The lowest level of charges 3 and −1 in a plane at R = 0.11, by local energies

In atomic units and in the 2D continuum, one electron has h = −∇²/2 − 3/r₁ + 1/r₂, with the two centres fixed 0.11 apart. Bound its lowest energy E.

Final and intermediate bounds are rounded outwards (lower ones down, upper ones up), with their coefficients and those of P rounded in the safe direction. Gaps come from the printed bounds.

1. One centre. Dropping 1/r₂ leaves an atom, whose lowest level here has n = 1/2: E ≥ −3²/(1/2) = −18.

2. Separation. Put ξ = (r₁ + r₂)/0.11, η = (r₂ − r₁)/0.11, x = (1 − η)/2 and ψ = (ξ + c)^σ·e^(βη − pξ)P(x), with σ = 0.22/(2p) − 1/2. Then hψ/ψ + 2p²/0.11² = (GP/P − f)/(2r₁r₂), where y = 1/(ξ + c),
f = σ[2pc + σ − 2(p(c² − 1) + c(σ − 1/2))y + (σ − 1)(c² − 1)y²] and GP = x(1 − x)(4(p² − β²)P + 4βP′ − P″) + (1 − 2x)((β − 0.44)P − (1/2)P′).
By Barta's inequality, P > 0 and GP ≥ P·max f prove that h is at least −2p²/R², with R the distance between the centres. P comes from the power series, and a polynomial is nonnegative on [0, 1] if its coefficients' running sums are.
At p = 0.29, σ = 0.22/0.58 − 1/2 ≈ −0.12069, and c = 2 gives f ≤ −0.125 − 0.089y + 0.406y² ≤ −0.109 for 0 < y ≤ 1/3.
With β = 0.35, P = 1 has GP + 0.109P = 0.019 + 0.0264x + 0.1536x², with running sums 0.019, 0.0454, 0.199.
So E ≥ −2·0.29²/0.11² = −1682/121 ≥ −13.9009.
At p = 0.264, σ = 0.22/0.528 − 1/2 ≈ −0.083333, and c = 1.83 gives f ≤ −0.0735 − 0.0745y + 0.2121y² ≤ −0.0733 for 0 < y ≤ 1/2.83.
With β = 0.2, P = 1 − 0.334x has GP + 0.0733P = 0.0003 + 0.0532618x − 0.051577856x² + 0.039673856x³, with running sums 0.0003, 0.0535618, 0.001983944, 0.0416578.
So E ≥ −2·0.264²/0.11² = −11.52.
At p = 0.2553, σ = 0.22/0.5106 − 1/2 ≈ −0.069134, and c = 1.83 gives f ≤ −0.05981 − 0.06109y + 0.17362y² ≤ −0.05971 for 0 < y ≤ 1/2.83.
With β = 0.15, P = 1 − 0.4606x + 0.0399x² − 0.0056x³ has GP + 0.05971P = 0.00001 + 0.000123934x + 0.000160955984x² + 0.00151316018x³ − 0.00093541238x⁴ + 0.000955989216x⁵, with running sums 0.00001, 0.000133934, 0.000294889984, 0.001808050164, 0.000872637784, 0.001828627.
So E ≥ −2·0.2553²/0.11² ≥ −10.7733.

3. The reverse inequality. If GP ≤ fP everywhere, ψ is a trial state with energy at most −2p²/0.11². With c = 1.83, p = 0.2522 gives f ≥ −0.054851 − 0.056106y + 0.159522y² ≥ −0.05979.
With β = 0.25, P = 1 − 0.2604x − 0.0341x² − 0.0059x³ − 0.001x⁴ has GP + 0.05979P = −0.00001 − 0.000173956x − 0.000032000344x² + 0.000210340168x³ − 0.004287164048x⁴ + 0.003641654864x⁵ + 0.00000441936x⁶, with running sums −0.00001, −0.000183956, −0.000215956344, −0.000005616176, −0.004292780224, −0.00065112536, −0.000646706.
So E ≤ −2·0.2522²/0.11² ≤ −10.5131.

Result: −10.7733 ≤ E ≤ −10.5131. Relative to the trial state's total binding, 10.5131, the gaps are 71.2% (one centre), 32.2% (P of degree 0), 9.6% (P of degree 1) and 2.5% (P of degree 3). Numerical separation gives −10.6497 (uncertified), 0.1236 above the lower bound and 0.1366 below the upper. At p = 0.2553, the best functions of ξ and η would have max f ≈ −0.062056 and min GP/P ≈ −0.059276 (uncertified), where the proof has −0.05971 for both.
With the centres' own energy −3/0.11, the total lies between −38.0461 and −37.7858, at least 19.7858 below the separated limit −18.

Second case. One electron has h = −∇²/2 − 3/r₁ + 1/r₂, with the two centres fixed 0.21 apart.

1. One centre. As in the last case.

2. Separation. Put ξ = (r₁ + r₂)/0.21, η = (r₂ − r₁)/0.21, x = (1 − η)/2 and ψ = (ξ + c)^σ·e^(βη − pξ)P(x), with σ = 0.42/(2p) − 1/2. Then hψ/ψ + 2p²/0.21² = (GP/P − f)/(2r₁r₂), where y = 1/(ξ + c),
f = σ[2pc + σ − 2(p(c² − 1) + c(σ − 1/2))y + (σ − 1)(c² − 1)y²] and GP = x(1 − x)(4(p² − β²)P + 4βP′ − P″) + (1 − 2x)((β − 0.84)P − (1/2)P′).
At p = 0.558, σ = 0.42/1.116 − 1/2 ≈ −0.12366, and c = 1.5 gives f ≤ −0.1917 − 0.0588y + 0.1737y² ≤ −0.1874 for 0 < y ≤ 1/2.5.
With β = 0.5, P = 1 − 0.31x has GP + 0.1874P = 0.0024 + 0.042762x + 0.08765264x² + 0.07609136x³, with running sums 0.0024, 0.045162, 0.13281464, 0.208906.
So E ≥ −2·0.558²/0.21² ≥ −14.1209.
At p = 0.541, σ = 0.42/1.082 − 1/2 ≈ −0.11183, and c = 1.5 gives f ≤ −0.1689 − 0.0540y + 0.1555y² ≤ −0.1656 for 0 < y ≤ 1/2.5.
With β = 0.4, P = 1 − 0.5488x + 0.0448x² − 0.0156x³ has GP + 0.1656P = 0.00003472x + 0.0004175488x² + 0.0001024064x³ + 0.0290962704x⁴ + 0.0082792944x⁵, with running sums 0, 0.00003472, 0.0004522688, 0.0005546752, 0.0296509456, 0.03793024.
So E ≥ −2·0.541²/0.21² ≥ −13.2736.
At p = 0.5391, σ = 0.42/1.0782 − 1/2 ≈ −0.11046, and c = 1.48 gives f ≤ −0.16406 − 0.05782y + 0.14602y² ≤ −0.16363 for 0 < y ≤ 1/2.48.
With β = 0.2, P = 1 − 0.9528x + 0.3404x² − 0.0895x³ + 0.015x⁴ − 0.0023x⁵ has GP + 0.16363P = 0.00003 + 0.000160576x + 0.000277891328x² − 0.000140176632x³ + 0.001863148324x⁴ + 0.01035849358x⁵ − 0.011087513652x⁶ + 0.002305785052x⁷, with running sums 0.00003, 0.000190576, 0.000468467328, 0.000328290696, 0.00219143902, 0.0125499326, 0.001462418948, 0.003768204.
So E ≥ −2·0.5391²/0.21² ≥ −13.1805.

3. The reverse inequality. If GP ≤ fP everywhere, ψ is a trial state with energy at most −2p²/0.21². With c = 1.48, p = 0.5352 gives f ≥ −0.158914 − 0.056434y + 0.141902y² ≥ −0.16453.
With β = 0.5, P = 1 − 0.3509x − 0.0551x² − 0.0219x³ − 0.007x⁴ − 0.002x⁵ − 0.0005x⁶ has GP + 0.16453P = −0.00002 − 0.000071417x − 0.000595599544x² − 0.000610534872x³ − 0.000424605488x⁴ + 0.000262706784x⁵ − 0.0045434842x⁶ + 0.00587863424x⁷ + 0.00007287808x⁸, with running sums −0.00002, −0.000091417, −0.000687016544, −0.001297551416, −0.001722156904, −0.00145945012, −0.00600293432, −0.00012430008, −0.000051422.
So E ≤ −2·0.5352²/0.21² ≤ −12.9904.

Result: −13.1805 ≤ E ≤ −12.9904. Relative to the trial state's total binding, 12.9904, the gaps are 38.6% (one centre), 8.7% (P of degree 1), 2.2% (P of degree 3) and 1.5% (P of degree 5). Numerical separation gives −13.1057 (uncertified). At p = 0.5391, the best functions of ξ and η would have max f ≈ −0.165654 and min GP/P ≈ −0.162982 (uncertified), where the proof has −0.16363 for both.
With the centres' own energy −3/0.21, the total lies between −27.4663 and −27.2761, at least 9.2761 below the separated limit −18.